Delsarte–Yudin bounds for 46 axes on ℝP² with the logarithmic repulsion −ln r

N = 46 undirected axes in ℝ³ act as classical particles. Two at an angle θ have the distance r = sin θ. The energy E sums −ln r over all 1035 pairs, and E₀ is its minimum.

Bounds are rounded outwards (lower ones down, upper ones up). Gaps come from the printed bounds.

With t = cos²θ, a pair has f(t) = −½ ln(1 − t). The zonal polynomials of ℝP² are P₁ = (3t − 1)/2, P₂ = (35t² − 30t + 3)/8, P₃ = (231t³ − 315t² + 105t − 5)/16, P₄ = (6435t⁴ − 12012t³ + 6930t² − 1260t + 35)/128, P₅ = (46189t⁵ − 109395t⁴ + 90090t³ − 30030t² + 3465t − 63)/256, … By the addition theorem, each structure factor S_k = 1 + (1/23) Σ_pairs P_k(t) is a sum of squares. For h = Σ c_k P_k,
E = 1058 c₀ − 23 h(1) + Σ_pairs (f − h) + 23 Σ_(k≥1) c_k S_k,
so E₀ ≥ 1058 c₀ − 23 h(1) if h ≤ f and c₁, c₂, … ≥ 0.

Where should h touch f? The uniform moments are ⟨t^j⟩ = 1/3, 1/5, 1/7, 1/9, 1/11, 1/13, 1/15, 1/17, 1/19, … If S₁ to S_m vanished, a particle's 45 partners would have Σ t^j = 46⟨t^j⟩ − 1 = 43/3, 41/5, 39/7, 37/9, 35/11, 33/13, 31/15, 29/17, 27/19, … up to j = m. Rule m, the Gauss or Radau quadrature for these sums, puts w partners at each root t of a polynomial. As f's derivatives are nonnegative, its Hermite interpolant there is an h ≤ f. Each has c_k ≥ 0, and proves E₀ ≥ 23 Σ w f. The last column is the rule's own 1 + Σ w P_(m+1)(t), which no real configuration can make negative. All entries are calculated from the unrounded t and w.
m | polynomial | t (w) | f(t) | lower bound | S_(m+1)
1 | 135t − 43 | 0.319 (45) | 0.1917 | 198.4 | −16
2 | t(215t − 123) | 0 (19.95), 0.572 (25.05) | 0, 0.4244 | 244.5 | −13
3 | 350t² − 285t + 27 | 0.109 (29.2), 0.705 (15.8) | 0.05796, 0.6101 | 260.6 | −10
4 | t(567t² − 595t + 120) | 0 (12.68), 0.272 (21.37), 0.777 (10.96) | 0, 0.1590, 0.7503 | 267.20 | −8.4
5 | 7161t³ − 9135t² + 2835t − 125 | 0.053 (20.7), 0.405 (16.06), 0.818 (8.23) | 0.02705, 0.2600, 0.8505 | 269.97 | −6.5
6 | t(10725t³ − 15939t² + 6615t − 665) | 0 (9.11), 0.148 (16.7), 0.499 (12.48), 0.839 (6.71) | 0, 0.08016, 0.3453, 0.9141 | 271.057 | −4.2
7 | 57915t⁴ − 96096t³ + 48510t² − 7560t + 175 | 0.028 (15.21), 0.232 (13.48), 0.551 (10.28), 0.848 (6.03) | 0.01413, 0.1320, 0.4004, 0.9431 | 271.377 | −0.55
8 | t(60775t⁴ − 102960t³ + 54054t² − 9240t + 315) | 0 (3.8), 0.045 (12.45), 0.245 (12.73), 0.556 (10.03), 0.849 (5.99) | 0, 0.02297, 0.1403, 0.4055, 0.9449 | 271.392 | 8.4
At m = 9, the rule has a root outside (0, 1). Rule 8 has S₁₀ = 0.74, S₁₁ = −3.8, S₁₂ = 3.0, S₁₃ = −1.6, S₁₄ = 2.4.

For an explicit h of degree 4, round the nodes to 0, 0.3, 0.3, 0.8, 0.8 (doubled where h is tangent). Calculated unrounded and shown to 5 decimals, f's divided differences are
order 0: 0, 0.17834, 0.17834, 0.80472, 0.80472
order 1: 0.59446, 0.71429, 1.25276, 2.5
order 2: 0.39942, 1.07695, 2.49447
order 3: 0.84691, 2.83504
order 4: 2.48516
h = 0.59446t + 0.39942t(t − 0.3) + 0.84691t(t − 0.3)² + 2.48516t(t − 0.3)²(t − 0.8)
= 0.37192t + 1.30782t² − 2.63231t³ + 2.48516t⁴
= 0.28562 + 0.7459 P₁ + 0.31265 P₂ + 0.13899 P₃ + 0.04943 P₄.
Here f − h = t(t − 0.3)²(t − 0.8)² f⁽⁵⁾(ξ)/120 ≥ 0, h(1) = 1.53259 and E₀ ≥ 266.9.

Rule 8 violates S₁₁ ≥ 0. Linear programs go further, with h ≤ f proved in interval arithmetic.
degree | k > 8 held at S_k ≈ 0 | nearest shells t (w) with w ≥ 0.01, uncertified | lower bound | next S_k ≤ −0.002 (k ≤ 26) | seconds
11 | 10, 11 | 0.277 (9.35), 0.561 (9.67), 0.849 (5.94) | 271.403 | S₁₂ = −3.1 | 0.07
12 | 10, 11, 12 | 0.38 (3.97), 0.572 (8.7), 0.85 (5.88) | 271.418 | S₁₃ = −2.5 | 0.08
13 | 10, 11, 12, 13 | 0.464 (4.45), 0.59 (6.77), 0.851 (5.82) | 271.429 | S₁₄ = −1.4 | 0.07
14 | 10, 11, 12, 13, 14 | 0.496 (5.52), 0.603 (5.26), 0.851 (5.8) | 271.433 | S₁₇ = −1.8 | 0.05
26 | 10, 11, 12, 13, 14, 17, 20, 21, 22 | 0.501 (5.67), 0.605 (5.01), 0.851 (5.79) | 271.433 | – | 0.1

The best of 1000 numerical descents has, numerically, the point group Ih, 3 kinds of site (30 + 10 + 6) and the Delaunay coordinations 5 (×6), 6 (×40), with t from 0.004 to 0.874. Its verified energy gives 271.433 ≤ E₀ ≤ 271.542. Random positions average 317.59, so the correlation energy (the amount that the upper bound saves) is 46.05. Relative to the correlation energy, the gap is 159% at degree 1, 59% at 2, 24% at 3, 9.4% at 4, 3.4% at 5, 1.1% at 6, 0.36% at 7, 0.33% at 8, 0.30% at 11, 0.27% at 12, 0.25% at 13, 0.24% at 14 and 0.24% at 26.

Of the remaining gap of 0.109, Σ (f − h) supplies 43.5% (all shares are uncertified, and from unrounded values). Here the trial's pairs are assigned to the relaxed optimum's nearest shell in t, for the first 7 of 9:
r | partners, relaxed | partners, trial | share of gap
0.386 | 5.79 | 5.87 | 42.5%
0.628 | 5.01 | 5.87 | 0.6%
0.707 | 5.67 | 5.22 | 0.4%
0.849 | 4.10 | 3.91 | under 0.1%
0.873 | 5.65 | 7.17 | under 0.1%
0.922 | 4.35 | 3.91 | under 0.1%
0.977 | 5.62 | 3.91 | under 0.1%
The S_k supply 56.5%, with 4.0% from those that the next table leaves out. Forbidding P_k at degree 26 adds the last column to the relative gap. A 0 means zero within the solvers' tolerance.
k | c_k | relaxed S_k | trial S_k | share of gap | loss
1 | 0.778 | 0 | 0 | 0% | 503%
2 | 0.357 | 0 | 0 | 0% | 133%
3 | 0.188 | 0 | 0.0038 | 15.4% | 48%
6 | 0.0175 | 0 | 0.083 | 31.0% | 2.6%
7 | 0.00427 | 0 | 0 | 0% | 0.72%
8 | 0 | 0.81 | 1.0 | 0% | 0
9 | 0 | 6.8 | 6.2 | 0% | 0
10 | 0.00102 | 0 | 0.041 | 0.9% | 0.059%
11 | 0.00148 | 0 | 0.16 | 5.2% | 0.049%

No slack term can exceed the gap, so a ground state has every r ≥ 0.21 (by interval bounds on the last f − h; the trial's least is 0.355) and S₁ ≤ 0.109/(23c₁) ≤ 0.0061.